Cutting a C₂₄H₁₆ hydrocarbon with five hexagons into fragments: lower bounds in the extended Hubbard model

The molecule is C₂₄H₁₆, with the SMILES c1ccc(-c2cccc3ccc4cc5ccccc5cc4c23)cc1. Its 24 carbons, numbered in that order, have one π orbital each, and the 28 bonds are 1–2–…–22, 23–24, 1–24, 4–23, 5–22, 9–22, 12–21 and 14–19. The Hamiltonian is H = −t Σ hᵢⱼ + U Σ nᵢ↑nᵢ↓ + V Σ (nᵢ − 1)(nⱼ − 1), where hᵢⱼ = Σσ (c†ᵢσ cⱼσ + h.c.) hops along a bond. Here t = 1, U = 3 and V = 1 on the bonds, so energies are in units of t.

We bound E₀, the lowest energy of this finite lattice model with 24 π electrons, using interacting pieces of at most six atoms.

Bounds are rounded outwards (lower ones down, upper ones up). Gaps and percentages come from the printed numbers.

From above, the best determinant found, which breaks spin symmetry with |n↑ − n↓| up to 0.35, gives −20.661 and a matrix-product state of bond dimension 300 gives E₀ ≤ −22.623, with a hopping energy of −31.7. For a lower bound, put xᵢ = nᵢ − 1 and qᵢ = xᵢ²/2. Since Σxᵢ = 0, the on-site terms equal 3Σqᵢ. If H is cut into pieces, E₀ is at least the sum of their lowest eigenvalues, each taken over all electron numbers N and spins S (Anderson's bound).

Start with the stars (an atom and its neighbours). Each term is shared equally among those of the 24 pieces that contain it. Like pieces share a row.

piece | how many | N, S | energy ≥
−(1/2)(h₁₂ + h₂₃) + q₁ + q₂ + q₃ + (1/2)(x₁x₂ + x₂x₃) | 6 | 3, 1/2 | −1.1008
−(1/2)(h₂₃ + h₃₄) + q₂ + q₃ + (3/4)q₄ + (1/2)(x₂x₃ + x₃x₄) | 8 | 3, 1/2 | −1.1356
−(1/2)(h₃₄ + h₄₅ + h₄,₂₃) + q₃ + q₂₃ + (3/4)(q₄ + q₅) + (1/2)(x₃x₄ + x₄x₅ + x₄x₂₃) | 5 | 4, 1 | −1.4604
−(1/2)(h₄₅ + h₅₆ + h₅,₂₂) + (3/4)(q₄ + q₅ + q₂₂) + q₆ + (1/2)(x₄x₅ + x₅x₆ + x₅x₂₂) | 2 | 4, 1 | −1.4873
−(1/2)(h₅,₂₂ + h₉,₂₂ + h₂₁,₂₂) + (3/4)(q₅ + q₉ + q₂₁ + q₂₂) + (1/2)(x₅x₂₂ + x₉x₂₂ + x₂₁x₂₂) | 1 | 4, 1 | −1.5134
−(1/2)(h₁₂,₁₃ + h₁₃,₁₄) + (3/4)(q₁₂ + q₁₄) + q₁₃ + (1/2)(x₁₂x₁₃ + x₁₃x₁₄) | 2 | 3, 1/2 | −1.1689

So E₀ ≥ −6×1.1008 − 8×1.1356 − 5×1.4604 − 2×1.4873 − 1.5134 − 2×1.1689 = −29.8174. The pieces' ground states disagree: ⟨h₅₆⟩ is 1.06 in {4, 5, 6, 22} but 1.44 in {5, 6, 7} (the symmetry-averaged trial state has 1.24), and ⟨q₅⟩ is 0.112 in {5, 9, 21, 22} but 0.239 in {4, 5, 6, 22} (the trial state has 0.199). Moving a little of a term to the piece where it contributes the higher energy raises the sum.

The next table tunes the shares, then adds a free-electron piece that spans the whole graph (its minimum is −Σ|one-electron levels|), and then lets overlapping pieces trade terms Sᵢ·Sⱼ, xᵢxⱼ and longer hops that cancel in the sum. A linking piece is a bond that those rings miss, with its neighbours if that makes at most six.

pieces | how many | atoms in each | equal | tuned | free piece | trades | gap/hopping energy | seconds
bonds | 28 | 2 | −52.21 | −52.15 | −32.39 | −32.39 | 31% | 5.9
stars | 24 | 3–4 | −29.82 | −26.46 | −26.28 | −26.18 | 11% | 7.6
connected triples | 40 | 3 | −33.22 | −30.40 | −27.62 | −27.41 | 15% | 16
hexagons with linking pieces | 6 | 6 | −27.82 | −27.07 | −25.64 | −25.36 | 8.6% | 26
connected sets of four | 66 | 4 | −33.70 | −26.15 | −25.99 | −24.95 | 7.3% | 110
bonds with all their neighbours | 28 | 4–6 | −29.94 | −25.79 | −25.65 | −24.12 | 4.7% | 84

For the bonds with all their neighbours, the three steps remove 57%, 2% and 21% of the equal shares' gap. The connected sets of four end above the hexagons with linking pieces, although the latter have up to six atoms.

Here is a whole certificate on the hexagons with linking pieces, with the shares from the column “free piece” rounded. A piece's slack is its mean in the trial state less its bound.

piece | copies | N, S | energy ≥ | slack
−(h₁₂ + h₁,₂₄) − 0.9(h₂₃ + h₂₃,₂₄) − 0.4(h₃₄ + h₄,₂₃) + 3(q₁ + q₂ + q₂₄) + 2.9(q₃ + q₂₃) + 0.2q₄ + x₁x₂ + x₁x₂₄ + x₂x₃ + x₂₃x₂₄ + 0.5(x₃x₄ + x₄x₂₃) | 1 | 6, 0 | −3.973 | 0.109
−0.5(h₃₄ + h₄,₂₃) − 0.7h₄₅ − 0.4(h₅₆ + h₅,₂₂) + 0.1(q₃ + q₆ + q₂₃) + 2.8q₄ + 3.1q₅ + 1.1q₂₂ + 0.5(x₃x₄ + x₄x₂₃ + x₅x₆) + x₄x₅ + 1.1x₅x₂₂ | 1 | 6, 0 | −2.002 | 0.363
−0.4h₅₆ − 0.9(h₆₇ + h₇₈) − 0.5h₈₉ − 0.1q₅ + 2.9q₆ + 3(q₇ + q₈) + 1.6q₉ + 0.2q₂₂ + 0.5x₅x₆ − 0.1x₅x₂₂ + x₆x₇ + x₇x₈ + x₈x₉ + 0.6x₉x₂₂ | 1 | 6, 0 or 6, 1 | −2.220 | 0.206
−0.5(h₉,₁₀ + h₁₁,₁₂) − 0.3h₉,₂₂ − 0.9h₁₀,₁₁ − 0.1h₁₂,₂₁ + 1.4q₉ + 3(q₁₀ + q₁₁) + 1.6q₁₂ + q₂₁ + 1.7q₂₂ + x₉x₁₀ + x₁₀x₁₁ + x₁₁x₁₂ + x₂₁x₂₂ + 0.4(x₉x₂₂ + x₁₂x₂₁) | 1 | 6, 0 | −1.747 | 0.607
−0.4(h₁₂,₁₃ + h₁₃,₁₄ + h₁₉,₂₀ + h₂₀,₂₁) − 0.2(h₁₂,₂₁ + h₁₄,₁₉) + 1.4q₁₂ + 3(q₁₃ + q₂₀) + 1.2(q₁₄ + q₁₉) + 2q₂₁ + x₁₂x₁₃ + x₁₃x₁₄ + x₁₉x₂₀ + x₂₀x₂₁ + 0.6x₁₂x₂₁ + 0.2x₁₄x₁₉ | 1 | 6, 0 | −1.385 | 0.609
−0.5(h₁₄,₁₅ + h₁₈,₁₉) − 0.1h₁₄,₁₉ − 0.9(h₁₅,₁₆ + h₁₇,₁₈) − h₁₆,₁₇ + 1.8(q₁₄ + q₁₉) + 3(q₁₅ + q₁₆ + q₁₇ + q₁₈) + x₁₄x₁₅ + x₁₅x₁₆ + x₁₆x₁₇ + x₁₇x₁₈ + x₁₈x₁₉ + 0.8x₁₄x₁₉ | 1 | 6, 0 | −3.165 | 0.413
−0.1(h₂₃ + h₃₄ + h₄,₂₃ + h₆₇ + h₇₈ + h₁₀,₁₁ + h₁₅,₁₆ + h₁₇,₁₈ + h₂₃,₂₄) − 0.3h₄₅ − 0.2h₅₆ − 0.6(h₅,₂₂ + h₁₂,₁₃ + h₁₃,₁₄ + h₁₉,₂₀ + h₂₀,₂₁) − 0.5(h₈₉ + h₉,₁₀ + h₁₁,₁₂ + h₁₄,₁₅ + h₁₈,₁₉) − 0.7(h₉,₂₂ + h₁₂,₂₁ + h₁₄,₁₉) − h₂₁,₂₂ | 1 | free | −11.276 | 0.838

So E₀ ≥ −3.973 − 2.002 − 2.220 − 1.747 − 1.385 − 3.165 − 11.276 = −25.768. The slacks add up to 3.145, which is this certificate's gap, and 27% of that lies in the free piece. The best entry in the table of all the cuts gives −24.12 ≤ E₀ ≤ −22.623.